Low levels of a potential that changes its power, bounded by tangent power laws

In the continuum in three dimensions, H = −∇² + V(r) (ħ = 1, mass ½), with V(r) = 0.5r²/√(1 + r²). A level (n,ℓ) has n radial nodes and angular momentum ℓ. Bound (0,0), (0,1), (1,0), (1,1), (0,3), (1,2), (2,1), (1,3) and (3,0), with errors relative to each level's kinetic energy.

Bounds are rounded outwards (lower ones down, upper ones up). Errors and gaps come from the printed numbers.

Here V′ = 0.5r(2 + r²)/(1 + r²)^(3/2) is positive, and V″ = −0.5(r² − 2)/(1 + r²)^(5/2). If V is a convex function of h(r), each tangent c + a h lies below V and bounds every level from below, by min–max. Concavity gives upper bounds. Any contact radius t is valid. The tables round the best t, and give the tangent's a and c, the level in the potential a h, and the bound that results. Errors are measured from the middle of the node count's intervals, in the last table.

For h = −1/r, rV″ + 2V′ = 0.5r(6 + 5r² + 2r⁴)/(1 + r²)^(5/2) is positive, so V is convex in h. Then a = 0.5t³(2 + t²)/(1 + t²)^(3/2) and c = 0.5t²(3 + 2t²)/(1 + t²)^(3/2). The Coulomb levels give E ≥ c − 0.25a²/N², with N = n + ℓ + 1. This is best where t³V′ = 0.5t⁴(2 + t²)/(1 + t²)^(3/2) equals 2N².
level | N | t | a | c | level of a h | lower | error
(0,0) | 1 | 1.54 | 1.2895 | 1.4831 | −0.4157 | 1.067 | 58%
(0,1) | 2 | 2.5 | 3.301695 | 2.48127 | −0.68132 | 1.799 | 32%
(1,0) | 2 | 2.5 | 3.301695 | 2.48127 | −0.68132 | 1.799 | 80%
(1,1) | 3 | 3.3 | 5.6493 | 3.291 | −0.887 | 2.40 | 58%
(0,3) | 4 | 4 | 8.218 | 3.9947 | −1.0552 | 2.93 | 18%
(1,2) | 4 | 4 | 8.218 | 3.9947 | −1.0552 | 2.93 | 46%
(2,1) | 4 | 4 | 8.218 | 3.9947 | −1.0552 | 2.93 | 70%
(1,3) | 5 | 4.6 | 10.805 | 4.596 | −1.167 | 3.42 | 38%
(3,0) | 4 | 4 | 8.218 | 3.9947 | −1.0552 | 2.93 | 90%

For h = r², rV″ − V′ = −0.5r³(4 + r²)/(1 + r²)^(5/2) is negative, so V is concave in h. Then a = 0.25(2 + t²)/(1 + t²)^(3/2) and c = 0.25t⁴/(1 + t²)^(3/2). The oscillator gives E ≤ c + M√a, with M = 4n + 2ℓ + 3. This is best where t³V′ = 0.5t⁴(2 + t²)/(1 + t²)^(3/2) equals 0.5M².
level | M | t | a | c | level of a h | upper | error
(0,0) | 3 | 2 | 0.134164 | 0.3578 | 1.0989 | 1.457 | 19%
(0,1) | 5 | 2.9 | 0.090158 | 0.6126 | 1.5013 | 2.114 | 11%
(1,0) | 7 | 3.6 | 0.071704 | 0.8050 | 1.8744 | 2.680 | 21%
(1,1) | 9 | 4.3 | 0.05953 | 0.993 | 2.196 | 3.19 | 17%
(0,3) | 9 | 4.3 | 0.059534 | 0.9933 | 2.1960 | 3.190 | 6.3%
(1,2) | 11 | 4.9 | 0.05199 | 1.1523 | 2.5081 | 3.67 | 15%
(2,1) | 13 | 5.5 | 0.04615 | 1.310 | 2.793 | 4.11 | 20%
(1,3) | 13 | 5.5 | 0.04615 | 1.310 | 2.793 | 4.11 | 13%
(3,0) | 15 | 6.1 | 0.04150 | 1.466 | 3.056 | 4.53 | 21%

For h = √r, rV″ + V′/2 = 0.25r(6 + r² + r⁴)/(1 + r²)^(5/2) is positive, so V is convex in h. Then a = t^(3/2) (2 + t²)/(1 + t²)^(3/2) and c = −0.5t²(3 + t²)/(1 + t²)^(3/2). By scaling, E ≥ c + ε a^(4/5), where ε is a node-count bound for −∇² + √r.
level | ε | t | a | c | level of a h | lower | error
(0,0) | 1.8333 | 1.85 | 1.46709 | −1.1817 | 2.4911 | 1.309 | 11%
(0,1) | 2.3004 | 2.7 | 1.72675 | −1.5714 | 3.5611 | 1.989 | 5.7%
(1,0) | 2.5506 | 3.2 | 1.85933 | −1.7989 | 4.1892 | 2.390 | 12%
(1,1) | 2.8543 | 3.9 | 2.03097 | −2.1219 | 5.0311 | 2.909 | 9.6%
(0,3) | 2.9544 | 4.2 | 2.1006 | −2.2621 | 5.3499 | 3.087 | 3.2%
(1,2) | 3.1203 | 4.6 | 2.1904 | −2.4503 | 5.8427 | 3.392 | 7.9%
(2,1) | 3.2858 | 5 | 2.277 | −2.640 | 6.346 | 3.70 | 12%
(1,3) | 3.3575 | 5.2 | 2.3192 | −2.7353 | 6.5809 | 3.845 | 6.8%
(3,0) | 3.4521 | 5.4 | 2.3607 | −2.831 | 6.863 | 4.03 | 13%

A validated node count gives the true levels. They are shown with the gap between the best bounds above, the uncertified kinetic energy and mean radius, and the local power 1 + rV″/V′ there:
level | E between | envelope gap | ⟨T⟩ | ⟨r⟩ | power
(0,0) | 1.3626 and 1.3627 | 29% | 0.509 | 1.93 | 0.94
(0,1) | 2.0307 and 2.0308 | 17% | 0.727 | 2.78 | 0.93
(1,0) | 2.4972 and 2.4973 | 33% | 0.874 | 3.40 | 0.94
(1,1) | 3.0083 and 3.0084 | 27% | 1.04 | 4.07 | 0.96
(0,3) | 3.1219 and 3.1220 | 9.5% | 1.08 | 4.21 | 0.96
(1,2) | 3.4868 and 3.4869 | 23% | 1.20 | 4.70 | 0.96
(2,1) | 3.8521 and 3.8522 | 31% | 1.32 | 5.19 | 0.97
(1,3) | 3.9364 and 3.9365 | 20% | 1.35 | 5.29 | 0.97
(3,0) | 4.220 and 4.221 | 35% | 1.44 | 5.68 | 0.97

Of the eight steps between these levels in order of energy, the envelopes prove (0,0) < (0,1), (0,1) < (1,0), (1,0) < (1,1), (0,3) < (1,2) and (1,2) < (2,1). Convexity in −1/r itself (Baumgartner–Grosse–Martin) puts (1,0) above (0,1), (1,2) above (0,3), (2,1) above (1,2) and (3,0) above (2,1), in fact by 0.47, 0.36, 0.37 and 0.37. Concavity in r² puts (1,1) below (0,3) and (2,1) below (1,3), in fact by 0.11 and 0.084.